Ising model on the hyperoctagon lattice: how to share the energy among clusters

The infinite hyperoctagon lattice has sites (1,0,−1), (0,0,0), (−1,1,0), (0,−1,1), repeated with periods (2,2,2), (2,−2,2) and (−2,2,2), with metric R² = x² + y² + z². Each site has a spin σ = ±1, and H = Σ J σᵢσⱼ − Σ h σᵢ, counting each pair once, with couplings labelled by symmetry class.

class | R² | example | pairs per site
1 | 2 | (0,0,0) to (−1,1,0) | 3/2
2 | 6 | (2,1,−1) to (0,0,0) | 3
3 | 10 | (0,0,0) to (3,1,0) | 3

Bound the ground-state energy per site, E₀, for (J₁, J₂, J₃, h) = (5, 1, −1, 5), (10, 3, 1, 14) and (3, 3, 3, 10).

With spatial averages M = ⟨σ⟩ and C = ⟨σᵢσⱼ⟩, the energy per site is E = (3/2)J₁C₁ + 3J₂C₂ + 3J₃C₃ − hM. If a cluster's energy ε averages to E over its symmetry images, then E₀ ≥ min ε. Equal shares divide each coefficient by the number of such terms in the cluster. Optimized shares, from a linear program, move weight between terms that are congruent under the lattice's symmetries. Consistent marginals also allow differences of congruent products that are not in H, which average to zero too. Every bound is checked exactly on all states. The clusters need not be nested, and a site's letter also stands for its value.

sites | cluster | terms in M, C₁, C₂, C₃ | states up to symmetry
4 | a (1,0,−1), b (2,1,−1), c (0,0,0), d (−1,1,0) | 4, 3, 2, 1 | 10
6 | a (1,0,−1), b (−2,1,−1), c (0,0,0), d (−1,1,0), e (0,−1,1), f (−1,2,1) | 6, 5, 6, 2 | 24
8 | a (2,1,−1), b (0,0,0), c (−1,1,0), d (3,1,0), e (−1,2,1), f (3,2,1), g (0,3,1), k (2,2,2) | 8, 6, 6, 6 | 76
10 | a (1,−1,−2), b (1,0,−1), c (−2,1,−1), d (2,1,−1), e (0,0,0), f (−1,1,0), g (−1,−2,1), k (0,−1,1), l (−1,2,1), m (1,−1,2) | 10, 9, 12, 6 | 208
12 | a (−2,−2,−2), b (1,−1,−2), c (1,0,−1), d (−2,1,−1), e (2,1,−1), f (0,0,0), g (−1,1,0), k (−1,−2,1), l (0,−1,1), m (−1,2,1), o (1,−1,2), p (2,2,2) | 12, 9, 12, 12 | 768

The 6-site cluster can be checked by hand. The table below lists its states up to symmetry, with their sums of the terms in M, C₁, C₂, C₃, and their energies.
For (5, 1, −1, 5), equal shares for (M, C₁, C₂, C₃) are (−5/6, 3/2, 1/2, −3/2), which gives ε₁ ≥ −61/6. Adding (5/24)(a + b + e + f) − (5/12)(c + d) − (1/4)(ad + bc + cf + de) + (1/2)(ae + bf), which averages to 0, gives ε₁′ ≥ −13/2.
For (10, 3, 1, 14), equal shares are (−7/3, 3, 3/2, 3/2), which gives ε₂ ≥ −41/3. Adding (7/12)(a + b + e + f) − (7/6)(c + d) − (1/20)(ac + bd + ce + df) + (1/5)cd + (1/10)(ad + bc + cf + de) − (1/5)(ae + bf), which averages to 0, gives ε₂′ ≥ −47/5.
For (3, 3, 3, 10), equal shares are (−5/3, 9/10, 3/2, 9/2), which gives ε₃ ≥ −433/30. Adding −(37/48)(a + b + e + f) + (37/24)(c + d) + (9/40)(ac + bd + ce + df) − (9/10)cd + (3/8)(ad + bc + cf + de) − (3/4)(ae + bf) + (1/16)(acd + bcd + cde + cdf) − (1/8)(ace + bdf), which averages to 0, gives ε₃′ ≥ −21/2.

abcdef | sums of its terms | 6ε₁ | 4ε₁′ | 6ε₂ | 5ε₂′ | 30ε₃ | 4ε₃′
++++++ | 6, 5, 6, 2 | 15 | 10 | 78 | 65 | 375 | 50
+++++− | 4, 3, 2, 0 | 13 | 5 | 16 | 9 | −29 | 4
++++−− | 2, 1, −2, 2 | −25 | −24 | −10 | −17 | 107 | 30
+++−++ | 4, −1, 2, 2 | −41 | −20 | −38 | −23 | 133 | 2
+++−+− | 2, 1, −2, 0 | −7 | −1 | −28 | −20 | −163 | −27
+++−−+ | 2, −3, 2, 0 | −31 | −21 | −64 | −47 | −91 | −13
+++−−− | 0, −1, −2, 2 | −33 | −26 | −18 | −14 | 153 | 30
++−−++ | 2, −3, −2, 2 | −61 | −26 | −82 | −47 | −1 | −42
++−−+− | 0, −1, −2, 0 | −15 | −3 | −36 | −12 | −117 | −42
++−−−− | −2, 1, −2, 2 | −5 | −4 | 46 | 53 | 307 | 30
+−+++− | 2, 1, 2, −2 | 23 | 16 | −10 | −21 | −253 | −32
+−++−+ | 2, 1, −2, −2 | 11 | 0 | −46 | −47 | −433 | −42
+−++−− | 0, −1, −2, 0 | −15 | −13 | −36 | −47 | −117 | −6
+−+−+− | 0, 3, −2, −2 | 39 | 34 | 18 | 9 | −279 | −42
+−+−−+ | 0, −1, −2, −2 | 3 | −2 | −54 | −44 | −387 | −42
+−+−−− | −2, 1, −2, 0 | 13 | 9 | 28 | 15 | 37 | 15
+−−++− | 0, −5, 6, −2 | −9 | −6 | −54 | −45 | −135 | −18
+−−+−− | −2, −3, 2, 0 | −11 | −11 | −8 | −12 | 109 | 25
+−−−+− | −2, 1, 2, −2 | 43 | 36 | 46 | 49 | −53 | −28
+−−−−+ | −2, 1, −2, −2 | 31 | 20 | 10 | 23 | −233 | −42
+−−−−− | −4, 3, 2, 0 | 53 | 35 | 128 | 114 | 371 | 44
−−++−− | −2, −3, −2, 2 | −41 | −26 | −26 | −47 | 199 | 30
−−+−−− | −4, −1, 2, 2 | −1 | 0 | 74 | 47 | 533 | 82
−−−−−− | −6, 5, 6, 2 | 75 | 50 | 246 | 205 | 975 | 130

For (5, 1, −1, 5), take σ = −1 only at (0,4,−4), (0,−1,−3), (−1,2,−3), (1,−1,−2), (2,2,−2), (1,4,−1), (0,0,0), (3,1,0), (0,−1,1), (−1,2,1), (1,3,2), (1,0,3), (−2,1,3), (0,0,4), (3,1,4), (0,3,5), (1,−1,6), (2,2,6), (1,0,7), (−2,1,7), with periods (4,4,0), (4,−4,0), (0,0,12) (48-site cell). Its moments (M, C₁, C₂, C₃) are (1/6, −4/9, 0, 4/9), so E₀ ≤ −11/2. The table gives a lowest state of each cluster under equal shares, and its lower bounds. Gaps, in brackets, are relative to the ordering energy (a uniformly random configuration’s energy minus this one’s), 11/2. An entry “same” repeats the bound to its left.

sites | lowest state | equal | optimized | marginals
4 | +−+− | −17/2 (55%) | −49/6 (48%) | same
6 | ++−−++ | −61/6 (85%) | −13/2 (18%) | same
8 | +−+−+−−+ | −17/2 (55%) | −113/18 (14%) | −61/10 (11%)
10 | +++−−−−+++ | −15/2 (36%) | −13/2 (18%) | same
12 | ++−+++−−++−+ | −15/2 (36%) | −81/14 (5.2%) | −11/2

So E₀ = −11/2. On 4 sites equal shares pick +−+−, which, averaged over the cluster's symmetries, gives ⟨ac⟩ = 1 but ⟨ab⟩ = −1, although these are congruent. On 8 sites optimized shares still allow ++++−−++ (1/9), ++++−−−− (1/9), +++−−++− (2/9), +−+++−−+ (4/9) and +−+−+−−+ (1/9), which give ⟨adk⟩ = 2/9 but ⟨abc⟩ = −2/9.

For (10, 3, 1, 14), take σ = −1 only where 5x + 2y − z ≡ 0, 1, 8, 10 mod 12 (12-site cell). Its moments are (1/6, −2/3, 1/3, 0), so E₀ ≤ −28/3. Gaps, in brackets, are relative to the ordering energy, 28/3.

sites | lowest state | equal | optimized | marginals
4 | +−+− | −11 (18%) | −29/3 (3.6%) | same
6 | ++−−++ | −41/3 (46%) | −47/5 (0.71%) | same
8 | +−+++−−+ | −25/2 (34%) | −85/9 (1.2%) | −47/5 (0.71%)
10 | +−+++−+−++ | −73/5 (56%) | −47/5 (0.71%) | same
12 | ++−+++−+−+++ | −13 (39%) | −47/5 (0.71%) | same

So −47/5 ≤ E₀ ≤ −28/3.

For (3, 3, 3, 10), take σ = −1 only at (1,0,−5), (1,0,−1), (−2,1,−1), (2,1,−1), (3,1,0), (−1,−2,1), (0,−1,1), (0,3,1), (1,3,2), (2,1,3), (3,1,4), (3,2,5), (1,3,6), (3,1,8), (1,0,11), with periods (4,0,−4), (0,4,−4), (6,6,6) (36-site cell). Its moments are (1/6, 0, −1/3, −4/9), so E₀ ≤ −26/3. Gaps, in brackets, are relative to the ordering energy, 26/3.

sites | lowest state | equal | optimized | marginals
4 | ++−− | −33/2 (90%) | −119/10 (37%) | same
6 | +−++−+ | −433/30 (67%) | −32/3 (23%) | −21/2 (21%)
8 | +−−++−+− | −33/2 (90%) | −119/10 (37%) | same
10 | +−++−−+−++ | −25/2 (44%) | −21/2 (21%) | same
12 | −++++−−+−++− | −67/6 (29%) | −55/6 (5.8%) | −125/14 (3.0%)

So −125/14 ≤ E₀ ≤ −26/3. On 6 sites optimized shares still allow ++−−++ (1/6), +−++−+ (1/3), +−+−+− (1/6) and +−+−−+ (1/3), which give ⟨ace⟩ = −1/2 but ⟨acd⟩ = 1/6.

The linear programs for the two largest clusters took 0.06 s on 10 sites and 0.2 s on 12 sites.